The Neumann gap of a polyomino of 22 squares

· · · A · · · B · ·
· · · C · · · D · ·
· · E F · G H I J K
· L M N O P · · · ·
Q R S T U · · · · ·
· · V · · · · · · ·

With ∂ψ/∂n = 0 on the boundary of these 22 unit squares, the continuum −∇² has λ₁ = 0. Bound λ₂. Where does the comparison with a graph lose?

Bounds are rounded outwards (lower ones down, upper ones up). Widths come from the printed bounds.

Let m be the mean of ψ on a square. Over adjacent pairs, Σ(m − m′)² ≤ ∫|∇ψ|², and the variance within the squares is at most ∫|∇ψ|²/π². Adding the variances between and within them gives 1/λ₂ ≤ 1/a + 1/π², where a is the gap of the squares' graph Laplacian.

Dropping EM, LR, MS and NT leaves a tree. Join every pair of squares by its path. By Cauchy–Schwarz, 22/a is at most the largest total length of the paths through one link.

link | smaller side | sizes | each side's summed distances to it | total length
OP | BDGHIJKP | 8, 14 | 24, 37 | 8×14 + 14×24 + 8×37 = 744
GP | BDGHIJK | 7, 15 | 17, 51 | 7×15 + 15×17 + 7×51 = 717
GH | BDHIJK | 6, 16 | 11, 66 | 6×16 + 16×11 + 6×66 = 668
NO | ACEFLMN | 7, 15 | 11, 51 | 7×15 + 15×11 + 7×51 = 627
OU | QRSTUV | 6, 16 | 13, 50 | 6×16 + 16×13 + 6×50 = 604
HI | BDIJK | 5, 17 | 6, 82 | 5×17 + 17×6 + 5×82 = 597
TU | QRSTV | 5, 17 | 8, 66 | 5×17 + 17×8 + 5×66 = 551
ST | QRSV | 4, 18 | 4, 83 | 4×18 + 18×4 + 4×83 = 476
FN | ACEF | 4, 18 | 4, 69 | 4×18 + 18×4 + 4×69 = 420
DI | BD | 2, 20 | 1, 102 | 2×20 + 20×1 + 2×102 = 264
IJ | JK | 2, 20 | 1, 102 | 2×20 + 20×1 + 2×102 = 264
RS | QR | 2, 20 | 1, 102 | 2×20 + 20×1 + 2×102 = 264
CF | AC | 2, 20 | 1, 88 | 2×20 + 20×1 + 2×88 = 236
MN | LM | 2, 20 | 1, 74 | 2×20 + 20×1 + 2×74 = 208
BD | B | 1, 21 | 0, 122 | 21 + 122 = 143
JK | K | 1, 21 | 0, 122 | 21 + 122 = 143
QR | Q | 1, 21 | 0, 122 | 21 + 122 = 143
AC | A | 1, 21 | 0, 108 | 21 + 108 = 129
SV | V | 1, 21 | 0, 104 | 21 + 104 = 125
LM | L | 1, 21 | 0, 94 | 21 + 94 = 115
EF | E | 1, 21 | 0, 90 | 21 + 90 = 111

So a ≥ 11/372 and λ₂ ≥ 0.0294. The full Laplacian has the diagonal (1, 1, 2, 2, 2, 3, 2, 2, 3, 2, 1, 2, 4, 4, 3, 2, 1, 3, 4, 3, 2, 1). With 0.0479 taken off it, the pivots are 0.952, 0.952, 0.902, 0.902, 1.95, 1.33, 1.95, 1.44, 1.15, 1.08, 0.027, 1.95, 2.73, 2.50, 2.55, −2.32, 0.952, 1.26, 2.24, 1.68, 0.773, 0.0021. Only P's is negative, so a > 0.0479 and λ₂ ≥ 0.0476. From above, try a bilinear ψ with these corner values:

  ·   ·   · −11 −11   ·   ·  21  21   ·   ·
  ·   ·   · −11 −11   ·   ·  21  20   ·   ·
  ·   · −10 −10 −10   6   9  17  20  22  23
  · −11 −10  −9  −7   2   7  15  20  22  23
−11 −11 −10  −8  −6  −2   2   ·   ·   ·   ·
−11 −11 −10  −9  −6  −5   ·   ·   ·   ·   ·
  ·   · −10 −10   ·   ·   ·   ·   ·   ·   ·

Summed from A to V, ∫|∇ψ|² = (0 + 4 + 6 + 46 + 4 + 34 + 154 + 408 + 106 + 24 + 6 + 6 + 16 + 30 + 292 + 244 + 0 + 6 + 16 + 40 + 60 + 4)/6 = 251, ∫ψ² = (4356 + 15502 + 3972 + 13708 + 3424 + 2932 + 1372 + 5388 + 11716 + 15888 + 18228 + 3972 + 3088 + 2040 + 520 + 304 + 4356 + 3972 + 3088 + 1912 + 840 + 3424)/36 = 6889/2 and ∫ψ = −5/4. Without its mean, ψ gives λ₂ ≤ 0.0729. On triangles of diameter h, Crouzeix–Raviart elements with Liu's correction, and conforming linear ones, give these lower and upper bounds:

h | edges | lower | upper | width/upper | time
1 | 151 | 0.0553 | 0.0731 | 24% | 10 ms
1/2 | 566 | 0.0595 | 0.0667 | 11% | 20 ms
1/4 | 2188 | 0.0614 | 0.0643 | 4.5% | 50 ms
1/8 | 8600 | 0.0622 | 0.0634 | 1.9% | 0.3 s (also bounding λ₃ to λ₆)

Test each step on an accurate normalized trial state, of energy 0.06281 (uncertified). Its Σ(m − m′)² is 0.0491, which is 78% of that energy. Its means carry 99.5% of the norm, and their Rayleigh quotient on the graph is 0.0493, against a ≈ 0.0480. The largest jumps in m are 0.098 at GH, 0.095 at HI, 0.094 at OP and 0.077 at GP.